A one-dimensional mixture of three Bose gases and one Fermi gas with contact repulsion

Spinless particles fill an infinite line, with ħ = 1, total density 1 and pair potentials λc δ(x − x′). We bound the ground-state energy per particle, E, at λ = 0.05, 0.2, 1 and 10.

Species | Density | Mass | c with A | c with B | c with C | c with D
A (boson) | 0.2 | 1 | 3 | 1 | 3 | 0
B (boson) | 0.3 | 1 | 1 | 2 | 2 | 2
C (boson) | 0.3 | 1 | 3 | 2 | 4 | 2
D (fermion) | 0.2 | 1 | 0 | 2 | 2 | –

Bounds on E and e(γ) are rounded outwards (lower ones down, upper ones up). Gaps come from the printed numbers.

A Lieb–Liniger gas of density n, inverse mass μ and coupling g has the energy density μn³e(γ)/2, with γ = g/(μn). Here e rises from γ at weak coupling to π²/3, and is enclosed from its integral equation, at the unrounded γ. The lowest state of any symmetry is bosonic, so this is a lower bound for any set of species that share μ and g. Split H into such pieces, where the μ's of those that hold a species add to at most its 1/mass, and the g's of those that hold a pair to at most its λc. The pieces' energies add to a lower bound. Like fermions never meet, so their coupling counts as ∞.

λ | Piece | n | μ | g | γ | e(γ) ≥ | Energy
0.05 | ABC | 0.8 | 0.4 | 0.05 | 0.156 | 0.1316 | 0.01348
0.05 | BCD | 0.8 | 0.12 | 0.05 | 0.521 | 0.3786 | 0.01163
0.05 | AC | 0.5 | 0.478 | 0.1 | 0.418 | 0.3147 | 0.00940
0.05 | D | 0.2 | 0.88 | ∞ | ∞ | 3.289 | 0.01158
So E ≥ 0.0460. Unused coupling: BD 0.05, CD 0.05.
0.2 | ABC | 0.8 | 0.37 | 0.2 | 0.676 | 0.4691 | 0.0444
0.2 | BCD | 0.8 | 0.26 | 0.2 | 0.962 | 0.6201 | 0.0413
0.2 | AC | 0.5 | 0.33 | 0.34 | 2.06 | 1.071 | 0.0221
0.2 | CD | 0.5 | 0.0374 | 0.057 | 3.05 | 1.364 | 0.0032
0.2 | A | 0.2 | 0.3 | 0.06 | 1.00 | 0.6391 | 0.0008
0.2 | C | 0.3 | 0.0026 | 0.003 | 3.85 | 1.552 | 0.0001
0.2 | D | 0.2 | 0.7026 | ∞ | ∞ | 3.289 | 0.0092
So E ≥ 0.121. Unused coupling: AC 0.06, BD 0.2, CD 0.143.
1 | ABC | 0.8 | 0.41 | 1 | 3.05 | 1.364 | 0.1432
1 | BCD | 0.8 | 0.41 | 1 | 3.05 | 1.364 | 0.1432
1 | AC | 0.5 | 0.096 | 1 | 20.8 | 2.743 | 0.0165
1 | CD | 0.5 | 0.0836 | 1 | 23.9 | 2.805 | 0.0147
1 | A | 0.2 | 0.494 | 1 | 10.1 | 2.319 | 0.0046
1 | D | 0.2 | 0.5064 | ∞ | ∞ | 3.289 | 0.0067
So E ≥ 0.328. Unused coupling: AC 1, BD 1.
10 | ABC | 0.8 | 0.51 | 10 | 24.5 | 2.815 | 0.3675
10 | BCD | 0.8 | 0.488 | 10 | 25.6 | 2.833 | 0.3539
10 | A | 0.2 | 0.49 | 20 | 204 | 3.226 | 0.0063
10 | C | 0.3 | 0.002 | 20 | 33300 | 3.288 | 0.0001
10 | D | 0.2 | 0.512 | ∞ | ∞ | 3.289 | 0.0067
So E ≥ 0.734. Unused coupling: AC 20, BD 10, CD 10.

From above, a group of species shares one Lieb–Liniger wavefunction, with μ averaged over its particles and g over its pairs. Groups that overlap are independent, and add the mean field λc n n′ for each two of their species. Separate domains divide the line; n is then the density inside one, and its energy is weighted by its share.

λ | Group | Domain (share) | n | μ | g | γ | e(γ) ≤ | Energy
0.05 | ABC | 1 (1) | 0.8 | 1 | 15/128 | 0.146 | 0.1241 | 0.03177
0.05 | D | 1 (1) | 0.2 | 1 | ∞ | ∞ | 3.290 | 0.01316
Mean field adds 0.01200, so E ≤ 0.0570.
0.2 | ABC | 1 (1) | 0.8 | 1 | 15/32 | 0.586 | 0.4176 | 0.1069
0.2 | D | 1 (1) | 0.2 | 1 | ∞ | ∞ | 3.290 | 0.0132
Mean field adds 0.0480, so E ≤ 0.169.
1 | A | 1 (0.37) | 20/37 | 1 | 3 | 5.55 | 1.855 | 0.0542
1 | D | 1 (0.37) | 20/37 | 1 | ∞ | ∞ | 3.290 | 0.0961
1 | BC | 2 (0.63) | 20/21 | 1 | 2.5 | 2.63 | 1.249 | 0.3399
So E ≤ 0.491.
10 | A | 1 (0.31) | 20/31 | 1 | 30 | 46.5 | 3.025 | 0.1259
10 | D | 1 (0.31) | 20/31 | 1 | ∞ | ∞ | 3.290 | 0.1369
10 | BC | 2 (0.69) | 20/23 | 1 | 25 | 28.8 | 2.878 | 0.6529
So E ≤ 0.916.

Method | λ = 0.05 | λ = 0.2 | λ = 1 | λ = 10
E ≥, pieces of one species (0.03 s per λ) | 0.0249 | 0.046 | 0.084 | 0.110
E ≥, pieces of up to two species (0.09 s) | 0.0381 | 0.091 | 0.233 | 0.381
E ≥, pieces of up to three species (0.1 s) | 0.0460 | 0.121 | 0.328 | 0.734
E ≥, pieces of up to four species (0.1 s) | 0.0460 | 0.121 | 0.328 | 0.734
E ≤, all independent | 0.0580 | 0.179 | 0.745 | 6.711
E ≤, one group | 1.6450 | 1.645 | 1.645 | 1.645
E ≤, all apart | 0.1344 | 0.314 | 0.774 | 1.471
E ≤, best grouping | 0.0570 | 0.169 | 0.491 | 0.916
best gap/upper bound | 19% | 28% | 33% | 20%